Building the Kantorovich potential of six electrons on 13 sites of a square lattice

A finite lattice model has six electrons, at most one per site. The sites are A (0,0), B (1,0), C (2,0), D (0,1), E (1,1), F (2,1), G (0,2), H (1,2), J (2,2), K (3,2), L (0,3), M (1,3), P (2,3):

  A B C
  D E F
  G H J K
  L M P

The Coulomb pair energy 60/r is rounded to w = 60, 42, 30, 27, 21, 20, 19, 17 at squared distances r² = 1, 2, 4, 5, 8, 9, 10, 13. The mean occupations are ρ = A 0.3, B 0.3, C 0.3, D 0.3, E 0.3, F 0.4, G 0.3, H 0.5, J 0.8, K 0.5, L 0.4, M 0.7, P 0.9. A plan is a mixture of configurations (lists of occupied sites) with these means, and V is the least mean repulsion of any plan. No quantum state with these occupations has less.

The pair energies are
   B  C  D  E  F  G  H  J  K  L  M  P
A 60 30 60 42 27 30 27 21 17 20 19 17
B    60 42 60 42 27 30 27 21 19 20 19
C       27 42 60 21 27 30 27 17 19 20
D          60 30 60 42 27 19 30 27 21
E             60 42 60 42 27 27 30 27
F                27 42 60 42 21 27 30
G                   60 30 20 60 42 27
H                      60 30 42 60 42
J                         60 27 42 60
K                            19 27 42
L                               60 30
M                                  60

Given any potential u on the sites, call a configuration's repulsion minus its sum of u its net energy. If c is the lowest of the 1716 net energies, averaging gives V ≥ c + Σ u_i ρ_i. Start from the Fermi–Amaldi potential, 5/6 of Σ_{j≠i} w_ij ρ_j, rounded: u = A 127, B 148, C 139, D 157, E 193, F 182, G 172, H 209, J 193, K 153, L 151, M 178, P 163. The lowest are AFHKLP, CDHKLP, with c = 448 − 127 − 182 − 209 − 153 − 151 − 163 = −537, so V ≥ −537 + 1020.7 = 483.7.

If every lowest configuration has at most k electrons in a set S, but ρ(S) > k, raising u on S by δ gains δ(ρ(S) − k), until a fuller configuration ties. Each step scans many sets for an S with a large gain. It lists the configurations that are lowest, then one that ties with them soonest and its present net energy.
1. S = HJMP has ρ = 2.9 but gets 2 from AFHKLP, CDHKLP. ACHJLP has 3 there, at 470 − 127 − 139 − 209 − 193 − 151 − 163 = −512, so δ = 25. Now u = (127, 148, 139, 157, 193, 182, 172, 234, 218, 153, 151, 203, 188), c = −587, V ≥ 506.2.
2. S = JKLMP has ρ = 3.3 but gets 3 from ACHJLP, AFHKLP, CDHKLP. AEJKLM has 4 there, at 480 − 127 − 193 − 218 − 153 − 151 − 203 = −565, so δ = 22. Now u = (127, 148, 139, 157, 193, 182, 172, 234, 240, 175, 173, 225, 210), c = −653, V ≥ 512.8.
3. S = FJMP has ρ = 2.8 but gets at most 2 from ACHJLP, AEJKLM, AFHKLP, CDHKLP. CDJLMP has 3 there, at 497 − 139 − 157 − 240 − 173 − 225 − 210 = −647, so δ = 6. Now u = (127, 148, 139, 157, 193, 188, 172, 234, 246, 175, 173, 231, 216), c = −665, V ≥ 517.6.
4. S = ABDEFHJMP has ρ = 4.5 but gets 4 from ACHJLP, AEJKLM, AFHKLP, CDJLMP, CEJLMP. AEJLMP has 5 there, at 524 − 127 − 193 − 246 − 173 − 231 − 216 = −662, so δ = 3. Now u = (130, 151, 139, 160, 196, 191, 172, 237, 249, 175, 173, 234, 219), c = −677, V ≥ 519.1.
5. S = DEGH has ρ = 1.4 but gets 1 from ACHJLP, AEJKLM, AEJLMP, AFHKLP, AFHKMP, CDJLMP, CEJLMP. CDHJLP has 2 there, at 502 − 139 − 160 − 237 − 249 − 173 − 219 = −675, so δ = 2. Now u = (130, 151, 139, 162, 198, 191, 174, 239, 249, 175, 173, 234, 219), c = −679, V ≥ 519.9.
6. S = B has ρ = 0.3 but gets none from ACHJLP, AEJKLM, AEJLMP, AFHKLP, AFHKMP, CDHJLP, CDJLMP, CEGJMP, CEJLMP, DFHKMP. BDHKMP has 1 there, at 502 − 151 − 162 − 239 − 175 − 234 − 219 = −678, so δ = 1. Now u = (130, 152, 139, 162, 198, 191, 174, 239, 249, 175, 173, 234, 219), c = −679, V ≥ 520.2.
7. S = ABCDEFJKP has ρ = 4.1 but gets 4 from ACHJLP, AEJKLM, AEJLMP, AFHKLP, AFHKMP, BDHKMP, BFGJMP, BGJKMP, BHJKLP, CDHJLP, CDJLMP, CEGJMP, CEJLMP, DFHKMP. BDJKMP has 5 there, at 514 − 152 − 162 − 249 − 175 − 234 − 219 = −677, so δ = 2. Now u = (132, 154, 141, 164, 200, 193, 174, 239, 251, 177, 173, 234, 221), c = −687, V ≥ 520.4.

No set is short now, yet the lowest configurations still can't be mixed into ρ. Maximizing over all potentials at once, a linear program, gives u = (132, 154, 146, 164, 204, 202, 170, 239, 260, 182, 169, 230, 221), c = −697 and V ≥ 520.8. Its lowest configurations do yield a plan, which attains that bound:
probability | configuration | repulsion | sum of u
0.2 | CEGJMP | 534 | 1231
0.1 | AEJKLM | 480 | 1177
0.1 | AFHJLP | 526 | 1223
0.1 | AFHKMP | 509 | 1206
0.1 | BDJKMP | 514 | 1211
0.1 | BFGJMP | 540 | 1237
0.1 | BHJKLP | 528 | 1225
0.1 | CDHJLP | 502 | 1199
0.1 | DFHKMP | 541 | 1238
Hence V = 0.2·534 + 0.1·480 + 0.1·526 + 0.1·509 + 0.1·514 + 0.1·540 + 0.1·528 + 0.1·502 + 0.1·541 = 520.8, which is 90.95 below the mean field, Σ_{i<j} w_ij ρ_i ρ_j = 611.75. Relative to that 90.95, the gap was 41% initially, 8.8% after step 2, 1.9% after step 4, 0.66% after step 6 and 0.44% after step 7.

Since c doesn't depend on ρ, the same u is a tangent bound for every other density:
charge moved | tangent bound | exact | an optimal plan
0.1 from B to D | 520.8 + 0.1·10 = 521.8 | 521.9 | 0.2 CEGJMP + 0.2 DFHKMP + 0.1 AEJKLM + 0.1 AFGJMP + 0.1 AFHJLP + 0.1 BDJKMP + 0.1 BHJKLP + 0.1 CDHJLP
0.2 from P to K | 520.8 − 0.2·39 = 513 | 513.3 | 0.2 BFGJMP + 0.2 CDHJKM + 0.1 AEJKLM + 0.1 AEJKMP + 0.1 AFHKLP + 0.1 BHJKLP + 0.1 CEGJMP + 0.1 DFHKLP
0.4 from P to C | 520.8 − 0.4·75 = 490.8 | 497.9 | 0.3 CEGJKM + 0.2 ACHJLP + 0.1 ACHJKM + 0.1 BDFJLM + 0.1 BDFJMP + 0.1 BFHKLP + 0.1 CDFHMP
0.6 from P to G | 520.8 − 0.6·51 = 490.2 | 1559/3 | 1/6 AEGJKM + 2/15 AFGHJM + 2/15 BFGHLP + 2/15 BGHJKM + 2/15 CDGJKM + 0.1 CEGJLM + 1/15 DFHKLP + 1/30 BDFGJM + 1/30 CDHJLP + 1/30 CEGJLP + 1/30 DFGJLP